Testing the correlations of five spins 3/2

Let Cᵢⱼ = 4⟨Sᵢ·Sⱼ⟩, with ħ = 1. Does any state have these values?
  (a) C₁₂ = −2.4, C₁₃ = −6.1, C₁₄ = −4.1, C₁₅ = −5.6, C₂₃ = −4.6, C₂₄ = −8.1, C₂₅ = −3.6, C₃₄ = −1.9, C₃₅ = 3.6, C₄₅ = −3.4
  (b) C₁₂ = −3, C₁₃ = −1.5, C₁₄ = −3.5, C₁₅ = −10, C₂₃ = 2, C₂₄ = −11, C₂₅ = −0.5, C₃₄ = −5.5, C₃₅ = −8, C₄₅ = −2
  (c) C₁₂ = −1.5, C₁₃ = −6.4, C₁₄ = 3.4, C₁₅ = −7.5, C₂₃ = −2.5, C₂₄ = −1, C₂₅ = −9.5, C₃₄ = −13.4, C₃₅ = −1, C₄₅ = −3

(a) Each lies in a pair's range, [−15, 9]. The total spin S of a group fixes Σ Sᵢ·Sⱼ over its pairs at [S(S+1) − Σ s(s+1)]/2, and two groups with largest spins a ≥ b have a scalar product of at least −b(a + 1). So sums of C have floors, which the tables test on each group of sites.

For three sites, the sum over all pairs is at least 4·(3/4 − 3·(15/4))/2, at S = 1/2. The sum from each site in turn to the rest, such as C₁₂ + C₁₃, is at least 4·(−3/2)·4.
sites | all pairs ≥ −21 | each site with the rest ≥ −24
1 2 3 | −13.1 | −8.5, −7, −10.7
1 2 4 | −14.6 | −6.5, −10.5, −12.2
1 2 5 | −11.6 | −8, −6, −9.2
1 3 4 | −12.1 | −10.2, −8, −6
1 3 5 | −8.1 | −11.7, −2.5, −2
1 4 5 | −13.1 | −9.7, −7.5, −9
2 3 4 | −14.6 | −12.7, −6.5, −10
2 3 5 | −4.6 | −8.2, −1, 0
2 4 5 | −15.1 | −11.7, −11.5, −7
3 4 5 | −1.7 | 1.7, −5.3, 0.2

For four sites, the sum over all pairs is at least 4·(0 − 4·(15/4))/2, at S = 0. The sum from each site in turn to the rest, such as C₁₂ + C₁₃ + C₁₄, is at least 4·(−3/2)·(11/2). The three ways of splitting them into two pairs give sums such as C₁₃ + C₁₄ + C₂₃ + C₂₄, of at least 4·(−3)·4.
sites | all pairs ≥ −30 | each site with the rest ≥ −33 | two against two ≥ −48
1 2 3 4 | −27.2 | −12.6, −15.1, −12.6, −14.1 | −22.9, −13, −18.5
1 2 3 5 | −18.7 | −14.1, −10.6, −7.1, −5.6 | −19.9, −9, −8.5
1 2 4 5 | −27.2 | −12.1, −14.1, −15.6, −12.6 | −21.4, −19.5, −13.5
1 3 4 5 | −17.5 | −15.8, −4.4, −9.4, −5.4 | −8, −17, −10
2 3 4 5 | −18 | −16.3, −2.9, −13.4, −3.4 | −10, −13.5, −12.5

For five sites, the sum over all pairs is at least 4·(3/4 − 5·(15/4))/2, at S = 1/2. The sum from each site in turn to the rest, such as C₁₂ + C₁₃ + C₁₄ + C₁₅, is at least 4·(−3/2)·7.
sites | all pairs ≥ −36 | each site with the rest ≥ −42
1 2 3 4 5 | −36.2 | −18.2, −18.7, −9, −17.5, −9

So no state has them: C₁₂ + C₁₃ + C₁₄ + C₁₅ + C₂₃ + C₂₄ + C₂₅ + C₃₄ + C₃₅ + C₄₅ = −2.4 − 6.1 − 4.1 − 5.6 − 4.6 − 8.1 − 3.6 − 1.9 + 3.6 − 3.4 = −36.2 is 0.56% beyond its floor.

(b) Each lies in a pair's range, [−15, 9].

sites | all pairs ≥ −21 | each site with the rest ≥ −24
1 2 3 | −2.5 | −4.5, −1, 0.5
1 2 4 | −17.5 | −6.5, −14, −14.5
1 2 5 | −13.5 | −13, −3.5, −10.5
1 3 4 | −10.5 | −5, −7, −9
1 3 5 | −19.5 | −11.5, −9.5, −18
1 4 5 | −15.5 | −13.5, −5.5, −12
2 3 4 | −14.5 | −9, −3.5, −16.5
2 3 5 | −6.5 | 1.5, −6, −8.5
2 4 5 | −13.5 | −11.5, −13, −2.5
3 4 5 | −15.5 | −13.5, −7.5, −10

sites | all pairs ≥ −30 | each site with the rest ≥ −33 | two against two ≥ −48
1 2 3 4 | −22.5 | −8, −12, −5, −20 | −14, −10, −21
1 2 3 5 | −21 | −14.5, −1.5, −7.5, −18.5 | −10, −19, −13
1 2 4 5 | −30 | −16.5, −14.5, −16.5, −12.5 | −25, −26, −9
1 3 4 5 | −30.5 | −15, −15, −11, −20 | −27, −19, −15
2 3 4 5 | −25 | −9.5, −11.5, −18.5, −10.5 | −25, −6, −19

So no state has them: C₁₃ + C₁₄ + C₁₅ + C₃₄ + C₃₅ + C₄₅ = −1.5 − 3.5 − 10 − 5.5 − 8 − 2 = −30.5 is 1.7% beyond its floor.

(c) Each lies in a pair's range, [−15, 9].

sites | all pairs ≥ −21 | each site with the rest ≥ −24
1 2 3 | −10.4 | −7.9, −4, −8.9
1 2 4 | 0.9 | 1.9, −2.5, 2.4
1 2 5 | −18.5 | −9, −11, −17
1 3 4 | −16.4 | −3, −19.8, −10
1 3 5 | −14.9 | −13.9, −7.4, −8.5
1 4 5 | −7.1 | −4.1, 0.4, −10.5
2 3 4 | −16.9 | −3.5, −15.9, −14.4
2 3 5 | −13 | −12, −3.5, −10.5
2 4 5 | −13.5 | −10.5, −4, −12.5
3 4 5 | −17.4 | −14.4, −16.4, −4

sites | all pairs ≥ −30 | each site with the rest ≥ −33 | two against two ≥ −48
1 2 3 4 | −21.4 | −4.5, −5, −22.3, −11 | −6.5, −14, −22.3
1 2 3 5 | −28.4 | −15.4, −13.5, −9.9, −18 | −25.9, −12.5, −18.4
1 2 4 5 | −19.1 | −5.6, −12, −0.6, −20 | −14.6, −13, −10.6
1 3 4 5 | −27.9 | −10.5, −20.8, −13, −11.5 | −18.5, −30.3, −7
2 3 4 5 | −30.4 | −13, −16.9, −17.4, −13.5 | −24.9, −28.4, −7.5

So no state has them: C₂₃ + C₂₄ + C₂₅ + C₃₄ + C₃₅ + C₄₅ = −2.5 − 1 − 9.5 − 13.4 − 1 − 3 = −30.4 is 1.3% beyond its floor.